Density-matrix bounds for HBeNH as N–Be–H1 bends, (3e, 4o)

The model geometry is linear, with these bond lengths in Å: Be–N 1.49; Be–H1 1.33; N–H2 1.01. From there the angle N–Be–H1 is set to θ = 90°, 105°, 120°, 135°, 150°, 165° and 180°, the two arms turning rigidly. At each point H is the Coulomb Hamiltonian of 3 electrons in the 4 natural orbitals of a ²A″ CASSCF/def2-SVP solution, with 5 inner orbitals (5 a′) kept full. This finite model is defined by its integrals in double precision, and its lower bounds say nothing about the continuum.

Orbitals at 165° (Cs labels; main atomic weights; outer means beyond the valence shells):
1 (a′): on N; N 2p 75%, N 2s 14%
2 (a″): N 2pπ
3 (a′): on Be; Be 2p 46%, Be 2s 11%, non-valence 30%
4 (a″): partly outer N p

E(θ) is H's lowest doublet eigenvalue, in millihartree (mEh) from −70.147 hartree. The correlation energy will mean its depth below Φ, the high-spin determinant of these orbitals with most weight in that state. How do the lower bounds hold up along this path, and what do they prove about its shape?

Energy bounds are rounded outwards (lower ones down, upper ones up). The gaps and percentages that follow come from the printed numbers, and are rounded up where marked ≤.

⟨H⟩ is linear in the one- and two-electron density matrices (the moments), so its minimum under conditions that every state obeys is a lower bound, here certified in interval arithmetic. The minimizing moments are called the optimum. With annihilators a, occupations n = a†a and their total N, ⟨B†B⟩ ≥ 0 for any linear combination B of monomials aa (D), a†a† (Q) or a†a (G). For aaa (T1) or a†aa (T2), the three-electron terms cancel in ⟨B†B + BB†⟩ ≥ 0. With S_z = S = 1/2, the sum rules are ⟨X(N↑ − 2)⟩ = ⟨X(N↓ − 1)⟩ = ⟨XS₊⟩ = 0 for X = 1 or a†a.

Full CI gives the trial state Ψ (²A″), which is numerically exact, so the gaps below are the lower bounds' own slack.
θ | natural occupations | weight of Φ | correlation energy | E ≤
90° | 1.95 0.99 0.05 0.01 | 0.97 | 33.7 | 63.558
105° | 1.96 0.99 0.04 0.01 | 0.98 | 30.9 | 31.261
120° | 1.97 0.99 0.03 0.01 | 0.98 | 29.4 | 7.323
135° | 1.97 0.99 0.03 0.01 | 0.98 | 28.2 | −9.585
150° | 1.97 0.99 0.03 0.01 | 0.98 | 27.3 | −20.672
165° | 1.97 0.99 0.02 0.01 | 0.98 | 26.5 | −26.758
180° | 1.98 1.00 0.02 0.01 | 0.99 | 25.9 | −28.419

Lower bounds, with each gap as a share of the correlation energy:
θ | DQ | DQG | DQG+T1 | DQG+T1+T2
90° | 32.6 (92%) | 63.191 (1.1%) | 63.557 (≤ 0.0030%) | 63.557 (≤ 0.0030%)
105° | 2.0 (95%) | 30.959 (0.98%) | 31.260 (≤ 0.0033%) | 31.260 (≤ 0.0033%)
120° | −20.6 (95%) | 7.061 (0.89%) | 7.322 (≤ 0.0035%) | 7.322 (≤ 0.0035%)
135° | −36.4 (95%) | −9.820 (0.83%) | −9.586 (≤ 0.0036%) | −9.586 (≤ 0.0036%)
150° | −46.6 (95%) | −20.885 (0.78%) | −20.673 (≤ 0.0037%) | −20.673 (≤ 0.0037%)
165° | −52.0 (95%) | −26.955 (0.74%) | −26.759 (≤ 0.0038%) | −26.759 (≤ 0.0038%)
180° | −53.2 (96%) | −28.605 (0.72%) | −28.420 (≤ 0.0039%) | −28.420 (≤ 0.0039%)
mean seconds | 0.01 | 0.03 | 0.04 | 0.09

Next is the DQG optimum, uncertified. An eigenvalue is the least value of a condition's mean square over B with coefficients of norm 1 (– if above −10⁻⁵).
θ | DQG gap | largest difference from Ψ's occupations | T1 eigenvalue | T2 eigenvalue | gap closed by T1
90° | 0.367 | 0.0012 | −0.00066 | −0.00079 | 99.7%
105° | 0.302 | 0.0008 | −0.00042 | −0.00050 | 99.7%
120° | 0.262 | 0.0007 | −0.00033 | −0.00039 | 99.6%
135° | 0.235 | 0.0006 | −0.00028 | −0.00033 | 99.6%
150° | 0.213 | 0.0005 | −0.00024 | −0.00028 | 99.5%
165° | 0.197 | 0.0005 | −0.00022 | −0.00025 | 99.5%
180° | 0.186 | 0.0004 | −0.00020 | −0.00022 | 99.5%

At 90°, where the DQG gap is largest in mEh, Ψ has the leading weights |2100⟩ 0.968, |0120⟩ 0.020, |1011⟩ 0.0085 (digits are occupations of that point's natural orbitals, in order). The DQG optimum violates T1, for example on orbitals 1 [on N], 2 [N 2pπ], 3 [in-plane π*(Be–N)] and 4 [Be 2pπ]. Take B₁ = a₄↑a₃↓a₃↑, B₂ = a₃↑a₂↑a₁↓ and B₃ = a₃↓a₂↑a₁↑ (braces are anticommutators).
rounded mean of | Ψ | DQG
{B₁†, B₁} = n₃↑n₃↓n₄↑ + (1−n₃↑)(1−n₃↓)(1−n₄↑) = 1 − n₃↑ − n₃↓ − n₄↑ + n₃↑n₃↓ + n₃↑n₄↑ + n₃↓n₄↑ | 0.96844 | 0.96794
{B₂†, B₂} = n₁↓n₂↑n₃↑ + (1−n₁↓)(1−n₂↑)(1−n₃↑) | 0.00557 | 0.00574
{B₃†, B₃} = n₁↑n₂↑n₃↓ + (1−n₁↑)(1−n₂↑)(1−n₃↓) | 0.00363 | 0.00363
{B₁†, B₂} = [n₃↑ + (1−n₃↑)]a†₃↓a†₄↑a₂↑a₁↓ = a†₃↓a†₄↑a₂↑a₁↓ | 0.07077 | 0.07353
{B₁†, B₃} = −[n₃↓ + (1−n₃↓)]a†₃↑a†₄↑a₂↑a₁↑ = −a†₃↑a†₄↑a₂↑a₁↑ | −0.05406 | −0.05680
{B₂†, B₃} = [n₂↑ + (1−n₂↑)]a†₁↓a†₃↑a₃↓a₁↑ = a†₁↓a†₃↑a₃↓a₁↑ | −0.00346 | −0.00353
For B = B₁ − 7B₂ + 6B₃, the last column gives ⟨B†B + BB†⟩ = 0.96794 + 49×0.00574 + 36×0.00363 − 14×0.07353 − 12×0.05680 + 84×0.00353 = −0.03462, against 0.02319 in Ψ. Alone, this 3×3 block gives E ≥ 63.407, closing 59% of the gap.

At 165°, Ψ has the leading weights |2100⟩ 0.984, |0120⟩ 0.0086, |1011⟩ 0.0056. The DQG optimum violates T1, for example on orbitals 1 [on N], 2 [N 2pπ], 3 [on Be] and 4 [partly outer N p]. Take B₁ = a₄↑a₃↓a₃↑, B₂ = a₃↑a₂↑a₁↓ and B₃ = a₃↓a₂↑a₁↑.
rounded mean of | Ψ | DQG
{B₁†, B₁} = n₃↑n₃↓n₄↑ + (1−n₃↑)(1−n₃↓)(1−n₄↑) = 1 − n₃↑ − n₃↓ − n₄↑ + n₃↑n₃↓ + n₃↑n₄↑ + n₃↓n₄↑ | 0.98430 | 0.98408
{B₂†, B₂} = n₁↓n₂↑n₃↑ + (1−n₁↓)(1−n₂↑)(1−n₃↑) | 0.00360 | 0.00370
{B₃†, B₃} = n₁↑n₂↑n₃↓ + (1−n₁↑)(1−n₂↑)(1−n₃↓) | 0.00201 | 0.00200
{B₁†, B₂} = [n₃↑ + (1−n₃↑)]a†₃↓a†₄↑a₂↑a₁↓ = a†₃↓a†₄↑a₂↑a₁↓ | 0.05850 | 0.05986
{B₁†, B₃} = −[n₃↓ + (1−n₃↓)]a†₃↑a†₄↑a₂↑a₁↑ = −a†₃↑a†₄↑a₂↑a₁↑ | −0.04280 | −0.04397
{B₂†, B₃} = [n₂↑ + (1−n₂↑)]a†₁↓a†₃↑a₃↓a₁↑ = a†₁↓a†₃↑a₃↓a₁↑ | −0.00241 | −0.00245
For B = B₁ − 9B₂ + 9B₃, the last column gives ⟨B†B + BB†⟩ = 0.98408 + 81×0.00370 + 81×0.00200 − 18×0.05986 − 18×0.04397 + 162×0.00245 = −0.02626, against 0.00573 in Ψ. Alone, this 3×3 block gives E ≥ −26.857, closing 50% of the gap.

At 180°, Ψ has the leading weights |2100⟩ 0.985, |0120⟩ 0.0080, |1011⟩ 0.0054. The DQG optimum violates T1, for example on orbitals 1 [on N], 2 [N 2pπ], 3 [on Be] and 4 [partly outer N p]. Take B₁ = a₄↑a₃↓a₃↑, B₂ = a₃↑a₂↑a₁↓ and B₃ = a₃↓a₂↑a₁↑.
rounded mean of | Ψ | DQG
{B₁†, B₁} = n₃↑n₃↓n₄↑ + (1−n₃↑)(1−n₃↓)(1−n₄↑) = 1 − n₃↑ − n₃↓ − n₄↑ + n₃↑n₃↓ + n₃↑n₄↑ + n₃↓n₄↑ | 0.98505 | 0.98485
{B₂†, B₂} = n₁↓n₂↑n₃↑ + (1−n₁↓)(1−n₂↑)(1−n₃↑) | 0.00348 | 0.00357
{B₃†, B₃} = n₁↑n₂↑n₃↓ + (1−n₁↑)(1−n₂↑)(1−n₃↓) | 0.00195 | 0.00194
{B₁†, B₂} = [n₃↑ + (1−n₃↑)]a†₃↓a†₄↑a₂↑a₁↓ = a†₃↓a†₄↑a₂↑a₁↓ | 0.05755 | 0.05885
{B₁†, B₃} = −[n₃↓ + (1−n₃↓)]a†₃↑a†₄↑a₂↑a₁↑ = −a†₃↑a†₄↑a₂↑a₁↑ | −0.04231 | −0.04336
{B₂†, B₃} = [n₂↑ + (1−n₂↑)]a†₁↓a†₃↑a₃↓a₁↑ = a†₁↓a†₃↑a₃↓a₁↑ | −0.00235 | −0.00238
For B = B₁ − 9B₂ + 10B₃, the last column gives ⟨B†B + BB†⟩ = 0.98485 + 81×0.00357 + 100×0.00194 − 18×0.05885 − 20×0.04336 + 180×0.00238 = −0.03008, against 0.00283 in Ψ. Alone, this 3×3 block gives E ≥ −28.514, closing 49% of the gap.

One point's lower bound and another's upper bound enclose E(90°) − E(180°), which the trial energies put at 91.977.
conditions | at least | at most | width over that
DQG | 63.191 − (−28.419) = 91.61 | 63.558 − (−28.605) = 92.163 | 0.60%
DQG+T1 | 63.557 − (−28.419) = 91.976 | 63.558 − (−28.420) = 91.978 | 0.0022%
DQG+T1+T2 | 63.557 − (−28.419) = 91.976 | 63.558 − (−28.420) = 91.978 | 0.0022%
DQG proves that 180° is the lowest of these points in this orbital space, whereas DQ cannot rule out 135°, 150° or 165°.